The lowest energy per electron in the attractive Hubbard model on a two-dimensional net with four-rings, 10-rings and five sites per cell

Spin-½ electrons move on an infinite two-dimensional lattice with sites A, B, C, D and E in each cell. Each cell's bonds, with the far end's cell offset in brackets, are of four types:
  α: A–C, A–C(1,0)
  β: B–C, C–E
  γ: B–D, D–E
  δ: B–E(1,1)
Coordination numbers are 2 for A and D, 3 for B and E, and 4 for C.

  H = −Σ_bonds t T_ij + Σ_sites U d_i,

with T_ij = Σ_σ (c†_iσ c_jσ + h.c.), n_i = n_i↑ + n_i↓ and d_i = n_i↑ n_i↓. Here t = 1 and U = −4. What is the least x = x_c for which H + xN ≥ 0 at every electron number N? Then −x_c is the infimum of the energy per electron.

Bounds are rounded outwards (lower ones down, upper ones up), and Lanczos's values of Δ up. Percentages come from the printed bounds.

A lower bound on x_c. A pair of energy Δ shows that x_c ≥ −Δ/2. At wave vector k the one-electron levels solve ε⁵ − (7 + 2 cos k₁)ε³ + (4 cos(k₁ + k₂))ε² + (6 + 6 cos k₁)ε − 2 cos k₂ − 4 cos(k₁ + k₂) − 2 cos(2k₁ + k₂) = 0. Apply c†_A↑ c†_A↓ + 2 c†_B↑ c†_B↓ + 3 c†_C↑ c†_C↓ + c†_D↑ c†_D↓ + 2 c†_E↑ c†_E↓, summed over the cells R with phase exp(ik·R) at k = (0, 0), to the empty lattice. Lanczos's recursion from this state has the diagonal elements −4, 0, −8/325, ≈0.032721, ≈−0.052956 and squared couplings 232/19, 5850/551, ≈7.1397, ≈7.0533. Numbers marked ≈ are rounded from exact fractions, which the later steps use. Two vectors give Δ = −2 − √(4 + 232/19) ≤ −6.0262, and further ones −6.5074, −6.6084 and −6.6316.
A larger basis has every configuration, up to translation, that H reaches in a few steps from a pair within one site. With 137 of them, the lowest Δ is about −6.635 at k = (0, 0), −6.560 at (0, π/2), −6.464 at (0, π), −6.547 at (2π/3, −2π/3), −6.242 at (π, 0), −6.414 at (π, π/2) and −6.519 at (π, π). At k = (0, 0) the proved bounds are:
steps | configurations | x_c is at least
1 | 19 | 3.0194
2 | 43 | 3.2566
3 | 79 | 3.3055
4 | 137 | 3.3175
6 | 315 | 3.3241
9 | 715 | 3.3248
Going on to 883 configurations adds nothing at this precision.
One electron at k = (0, 0) has energy at most −2.9427, so x_c ≥ 2.9427, which is no better.

An upper bound. Spread the terms of one cell of H + xN over equivalent places in a cluster operator h, or in several (I, II, …). The whole is then a positive sum of symmetric copies of these, so if the empty state is lowest in each, it is an exact ground state. The table has the least x for which this was proved, with each type of term's total shared equally and with the shares optimized. In equal sharing, each of several clusters counts once for every symmetric copy that it has per cell. The equivalent sites are B ~ E. Sites are named by position, so B10 is site B of cell (1,0).
row | sites | bonds | equal weights | optimized | excess over 3.3248 | seconds
(a) | B00 C00; B00 D00; B00 E11; A00 C00 | 1β; 1γ; 1δ; 1α | 4.606 | 4.068 | 22% | <0.1
(b) | B00 C00 D00; A00 B00 C00; B00 C00 E11 | 1β 1γ; 1α 1β; 1β 1δ | 4.549 | 3.836 | 15% | 0.2
(c) | B00 D00 E11; A00 B00 C00 | 1γ 1δ; 1α 1β | 4.460 | 3.895 | 17% | 0.1
(d) | A00 B00 C00 D00; B00 C00 D00 E11 | 1α 1β 1γ; 1β 1γ 1δ | 4.051 | 3.784 | 14% | 0.1
(e) | B00 C00 D00 E11; A00 C00 A10 C10 | 1β 1γ 1δ; 3α | 5.041 | 3.717 | 12% | 0.1
(f) | A00 B00 C00 D00 E11 | 1α 1β 1γ 1δ | 4.171 | 3.700 | 11% | <0.1
(g) | A00 B00 C00 D00 E00 E11 | 1α 2β 2γ 1δ | 3.787 | 3.640 | 9.5% | 0.2
(h) | A00 A10 B10 C10 D10 E10 E21 | 2α 2β 2γ 1δ | 3.723 | 3.561 | 7.1% | 0.6
(i) | B00 A01 A11 B11 C11 D11 E11 E22 | 2α 2β 2γ 2δ | 3.964 | 3.523 | 6.0% | 3

Row (a), with sites numbered from 1 as listed, has bonds β 12 in I, γ 12 in II, δ 12 in III and α 12 in IV. At x = 4.07, take
  h on I = −2 T_12 − 5.84 d_1 − 2.593 d_2 + 4.347 n_1 + 2.332 n_2.
  h on II = −2 T_12 + 0.601 d_1 − 4 d_2 + 0.985 n_1 + 4.07 n_2.
  h on III = −T_12 − 2.761(d_1 + d_2)/2 + 2.808(n_1 + n_2)/2.
  h on IV = −2 T_12 − 4 d_1 − 1.407 d_2 + 4.07 n_1 + 1.738 n_2.
With 1, 2, … electrons the lowest levels are all positive: about 1.10, 0.003, 3.71, 4.93 on I; 0.002, 0.004, 3.74, 6.71 on II; 0.40, 0.002, 1.83, 2.86 on III; 0.59, 0.003, 4.00, 6.21 on IV. So x_c ≤ 4.07. The table's 4.068 has a separate certificate, not shown, with less rounded coefficients.

Row (b) has bonds β 12, γ 13 in I, α 13, β 23 in II and β 12, δ 13 in III. At x = 3.84, take
  h on I = −0.63 T_12 − 2 T_13 − 3.191 d_1 + 0.223 d_2 − 4 d_3 + 3.071 n_1 + 0.197 n_2 + 3.84 n_3.
  h on II = −2 T_13 − 0.636 T_23 − 4 d_1 + 0.62 d_2 − 4.179 d_3 + 3.84 n_1 + 0.185 n_2 + 3.282 n_3.
  h on III = −0.734 T_12 − T_13 − 4.173 d_1 − 1.256 d_3 − 0.044 d_2 + 3.217 n_1 + 1.207 n_3 + 0.361 n_2.
The levels are all positive: about 0.001, 0.003, 0.67, 1.22, 5.26, 7.25 on I; 0.004, 0.006, 0.49, 1.37, 5.35, 7.06 on II; 0.11, 0.004, 0.52, 0.80, 3.16, 4.10 on III. So x_c ≤ 3.84. The table's 3.836 has a separate certificate.

Row (e) has bonds β 12, γ 13, δ 14 in I and α 12 14 34 in II. At x = 3.72, take
  h on I = −2 T_12 − 2 T_13 − T_14 − 8.177 d_1 + 0.177 d_4 − 2.112 d_2 − 4 d_3 + 6.951 n_1 + 0.489 n_4 + 1.996 n_2 + 3.72 n_3.
  h on II = −0.553 T_12 − T_14 − 0.447 T_34 − 3.463 d_1 − 0.537 d_3 + 0.1 d_2 − 1.988 d_4 + 3.066 n_1 + 0.654 n_3 + 0.166 n_2 + 1.558 n_4.
The levels are all positive: about 0.19, 0.005, 0.60, 1.22, 3.28, 3.91, 9.79, 12.20 on I; 0.03, 0.003, 0.17, 0.34, 1.11, 1.49, 4.06, 5.00 on II. So x_c ≤ 3.72. The table's 3.717 has a separate certificate.

Row (g) has bonds α 13, β 23 35, γ 24 45, δ 26. At x = 3.64, take
  h = −2 T_13 − 1.414 T_23 − 0.586 T_35 − 1.367 T_24 − 0.633 T_45 − T_26 − 4 d_1 − 6.773 d_2 − 1.291 d_5 + 0.064 d_6 − 4 d_3 − 4 d_4 + 3.64 n_1 + 5.46 n_2 + 1.287 n_5 + 0.533 n_6 + 3.64 n_3 + 3.64 n_4.
The levels are all positive: about 0.23, 0.0004, 0.39, 0.77, 1.66, 2.01, 4.08, 4.85, 8.22, 9.82, 14.10, 16.40. So x_c ≤ 3.64.

Row (i) is best, and equal weights reach only 3.723. Result: 3.3248 ≤ x_c ≤ 3.523. So no larger complex can lie more than 0.1982 per electron below the best of the trial states. The upper bound comes from row (i), by a separate certificate that is not shown.